Stacking of close-packed layers, with V₂, V₃, V₄ and V₅

An infinite stack of close-packed layers has each layer in position A, B or C, unlike the one below. Let δₖ be 1 if layers i − k and i have the same position, and 0 otherwise. The energy is the sum over i of w = V₂δ₂ + V₃δ₃ + V₄δ₄ + V₅δ₅. Bound the least energy per layer, E₀, over all sequences, for (V₂, V₃, V₄, V₅) = (−3, 3, 1, −3), (3, 3, −5, −3) and (−5, −1, 3, 3).

Call a layer h if its two neighbours have the same position, and c otherwise. Then δ₂ = 1 after h, δ₃ = 1 after cc, δ₄ = 1 after chc, hch or hhh and δ₅ = 1 after ccch, cchh, chhc, hccc or hhcc. A sequence is a walk v → v′ on 8 states, the last three symbols, and w(x) is the cost of appending x. For any function u, u(v′) − u(v) telescopes, so E₀ ≥ min [w + u(v′) − u(v)] over all steps. Any cycle's mean cost is an upper bound, and the best u reaches the minimum mean cycle.

For (−3, 3, 1, −3), no step is cheaper than appending h to ccc, so E₀ ≥ −3 − 3 = −6.

v | w(c) | w(h)
ccc | 3 | −6
cch | 1 | −6
chc | 3 | −2
chh | −3 | −2
hcc | 0 | −3
hch | 1 | −3
hhc | 0 | −2
hhh | 0 | −2

Write the state as abd, with c = +1 and h = −1. A linear program finds the best polynomial u of each degree.
Degree 1, 3 coefficients: u = (−3a − 3b − 3d)/2 gives E₀ ≥ −3. Then no excess Δ = w + u(v′) − u(v) + 3 is negative:

v | u | Δ(c) | Δ(h)
ccc | −9/2 | 6 | 0
cch | −3/2 | 4 | 0
chc | −3/2 | 6 | 4
chh | 3/2 | 0 | 4
hcc | −3/2 | 0 | 0
hch | 3/2 | 1 | 0
hhc | 3/2 | 0 | 1
hhh | 9/2 | 0 | 1

Δ vanishes along chh → hhc → hcc → cch → chh, which repeats (cchh), the polytype 12R with layers ABCACABCBCAB, so E₀ = (2V₂ + V₃ + 3V₅)/4 = −3. Other cycles, such as (ccchh) = 5H, have no excess either. In all, 6 steps on 5 states lie on such cycles. The largest eigenvalue of their adjacency matrix is the root 1.1673 of x⁵ − x − 1, whose logarithm, 0.155, is the residual entropy per layer. Now vary V₅ alone. As E₀ is concave, certificates at the crossings and limits (not shown) prove the whole table.

a ground state | E₀ | range
(ccchh) = 5H | V₅ | V₅ ≤ −3
(cchh) = 12R | (3V₅ − 3)/4 | −3 ≤ V₅ ≤ −11/5
(chh) = 9R | (V₅ − 5)/3 | −11/5 ≤ V₅ ≤ −1
(h) = 2H | −2 | V₅ ≥ −1

For (3, 3, −5, −3), no step is cheaper than appending c to cch, so E₀ ≥ −5.

v | w(c) | w(h)
ccc | 3 | 0
cch | −5 | 0
chc | 3 | −2
chh | −3 | −2
hcc | 0 | 3
hch | −5 | 3
hhc | 0 | −2
hhh | 0 | −2

Degree 1, 3 coefficients: u = −3b/4 gives E₀ ≥ −7/2. Then no excess Δ = w + u(v′) − u(v) + 7/2 is negative:

v | u | Δ(c) | Δ(h)
ccc | −3/4 | 13/2 | 7/2
cch | −3/4 | 0 | 5
chc | 3/4 | 5 | 0
chh | 3/4 | 1/2 | 3/2
hcc | −3/4 | 7/2 | 13/2
hch | −3/4 | 0 | 8
hhc | 3/4 | 2 | 0
hhh | 3/4 | 7/2 | 3/2

Δ vanishes along hch → chc → hch, which repeats (ch), the polytype 4H with layers ABCB, so E₀ = (V₂ + 2V₄)/2 = −7/2. No other cycle ties. A cheapest fault, …(ch) hch (ch)…, pays 8 on hch → chh and 1/2 on chh → hhc, or 17/2 in all. Now vary V₃ alone.

a ground state | E₀ | range
(c) = 3C | V₃ | V₃ ≤ −4
(ccch) = 8H | (V₃ − 4)/2 | −4 ≤ V₃ ≤ −3
(ch) = 4H | −7/2 | V₃ ≥ −3

For (−5, −1, 3, 3), no step is cheaper than appending h to hcc, so E₀ ≥ −5.

v | w(c) | w(h)
ccc | −1 | −2
cch | 3 | −2
chc | −1 | −2
chh | 3 | −2
hcc | 2 | −5
hch | 3 | −5
hhc | 2 | −2
hhh | 0 | −2

Karp's algorithm finds the cycle (chhh) = 8H, which gives E₀ ≤ −9/4. Gaps are relative to the full range of the energy per layer, from the minimum to the maximum mean cycle, 57/20.
Degree 1, 3 coefficients: u = (−2b − 3d)/2 gives E₀ ≥ −3, a gap of 26%.
Degree 2, 6 coefficients: u = (2ab − 8b − 12d − 3ad)/8 gives E₀ ≥ −9/4. Then no excess Δ = w + u(v′) − u(v) + 9/4 is negative:

v | u | Δ(c) | Δ(h)
ccc | −21/8 | 5/4 | 4
cch | 9/8 | 3 | 7/4
chc | −9/8 | 0 | 5/4
chh | 21/8 | 11/4 | 0
hcc | −19/8 | 4 | 3/4
hch | −1/8 | 17/4 | 0
hhc | 1/8 | 7/4 | 0
hhh | 19/8 | 0 | 1/4

Δ vanishes along hhh → hhc → hch → chh → hhh, which repeats (chhh), the polytype 8H with layers ABCBCBAB, so E₀ = (3V₂ + 2V₄)/4 = −9/4. No other cycle ties. A cheapest fault, …(chhh) h (chhh)…, pays 1/4 on hhh → hhh. Now vary V₅ alone.

a ground state | E₀ | range
(ccchh) = 5H | (5V₅ − 12)/5 | V₅ ≤ −7/5
(cchh) = 12R | (3V₅ − 11)/4 | −7/5 ≤ V₅ ≤ 3/7
(cchhh) = 10H | (2V₅ − 13)/5 | 3/7 ≤ V₅ ≤ 7/8
(chhh) = 8H | −9/4 | V₅ ≥ 7/8